A strict-correlation bound on the ground state of four electrons hopping on 8 sites in a row

A finite lattice model has four spin-½ electrons, at most two per site. The sites are at A 0, B 1, C 2, D 3, E 4, F 5, G 6, H 7. The softened Coulomb pair energy 120/(r + 1) is rounded to w = 60, 40, 30, 24, 20, 17, 15 at distances r = 1, 2, 3, 4, 5, 6, 7. A pair on one site has w = 120. A trap 18r² around D gives the rounded site energies v = A 162, B 72, C 18, D 0, E 18, F 72, G 162, H 288. With n_i counting the particles on site i, the Hamiltonian is Ĥ = T + Σ v_i n_i + W, where W is the total repulsion and T hops with amplitude −t = −15 along the bonds AB, BC, CD, DE, EF, FG, GH. E₀ is its lowest eigenvalue.

Bounds are rounded outwards (lower ones down, upper ones up). Gaps come from the printed numbers.

The pair energies are
    A   B   C   D   E   F   G   H
A 120  60  40  30  24  20  17  15
B     120  60  40  30  24  20  17
C         120  60  40  30  24  20
D             120  60  40  30  24
E                 120  60  40  30
F                     120  60  40
G                         120  60
H                             120

Upper bounds. Without hopping, a best configuration (list of occupied sites) is BCDE, with repulsion 60 + 40 + 30 + 60 + 40 + 60 = 290 and site energy 108, so E₀ ≤ 398. A trial vector from diagonalizing 784 states of least |S_z| gives E₀ ≤ 349.11, with ⟨n⟩ = A 0.02, B 0.58, C 0.96, D 0.87, E 0.96, F 0.59, G 0.02, H 0.0002. Gaps are relative to the 48.89 that hopping gains.

Lower bounds. For any potential u, Ĥ = (T + Σ (v_i + u_i) n_i) + (W − Σ u_i n_i). The first part describes free fermions, and is at least the sum of its lowest filled levels, which are rounded down here. The second is classical, and is at least its minimum over the 266 configurations.
1. Take u = 0. The filled levels sum to −2·14.88 + 2·14.01 = −1.74. The classical minimum is 165, at ACFH. So E₀ ≥ 163.26 (gap 380%).
2. Take u = −v, which leaves bare hopping. The filled levels sum to −2·28.20 − 2·22.99 = −102.38. The classical minimum is 290 + 108 = 398, at BCDE (tied with CDEF). So E₀ ≥ 295.62 (gap 109%).
3. Take the mean field of the trial occupations, Σ_{j≠i} w_ij ⟨n_j⟩ + 60⟨n_i⟩, rounded and shifted: u = (32, 68, 98, 111, 98, 68, 32, 0). The filled levels sum to 2·89.93 + 2·108.26 = 396.38. The classical minimum is 254 − 345 = −91, at BCDF (tied with BDEF). So E₀ ≥ 305.38 (gap 89%).
4. Maximize over u, which is Kohn–Sham theory with the strictly correlated functional, and round: u = (20, 56, 102, 110, 102, 56, 20, 0). The filled levels sum to 2·90.49 + 2·107.27 = 395.52. The classical minimum is 254 − 334 = −80, at ACDE (tied with BCDE, CDEF, CDEG and CDEH). So E₀ ≥ 315.52 (gap 69%).

Before u is rounded, mixtures of the free ground states and of the classical minima share one density, A 0.02, B 0.48, C 1.00, D 1.00, E 1.00, F 0.48, G 0.02, H 0.0001 (uncertified). The determinant of the filled levels is itself a trial state, with energy at most 365.8. The gap of 33.59 has two sources: the trial vector lies 11.16 above step 4's sum of levels and 22.43 above its classical minimum. Eight of the vector's likeliest configurations are
configuration | repulsion W | Σu | W − Σu above its minimum | probability
CDEF | 60 + 40 + 30 + 60 + 40 + 60 = 290 | 370 | 0 | 0.177
BCDE | 60 + 40 + 30 + 60 + 40 + 60 = 290 | 370 | 0 | 0.176
BDEF | 40 + 30 + 24 + 60 + 40 + 60 = 254 | 324 | 10 | 0.080
BCDF | 60 + 40 + 24 + 60 + 30 + 40 = 254 | 324 | 10 | 0.080
BCEF | 60 + 30 + 24 + 40 + 30 + 60 = 244 | 316 | 8 | 0.079
CCEF | 120 + 40 + 30 + 40 + 30 + 60 = 320 | 362 | 38 | 0.048
BCEE | 60 + 30 + 30 + 40 + 40 + 120 = 320 | 362 | 38 | 0.048
CDEE | 60 + 40 + 40 + 60 + 60 + 120 = 380 | 416 | 44 | 0.037

Changing the hopping, with u optimized anew and each gap relative to that hopping's gain:
t | E₀ ≥, with u = 0 | E₀ ≥, best u | E₀ ≤ | gap
1 | 200.7 | 392.682 | 397.750 | 2027%
3 | 198.7 | 381.94 | 395.72 | 604%
10 | 181.2 | 343.54 | 373.27 | 120%
15 | 163.2 | 315.52 | 349.11 | 69%
30 | 96.3 | 228.95 | 265.84 | 28%
100 | −306.9 | −215.06 | −171.61 | 7.6%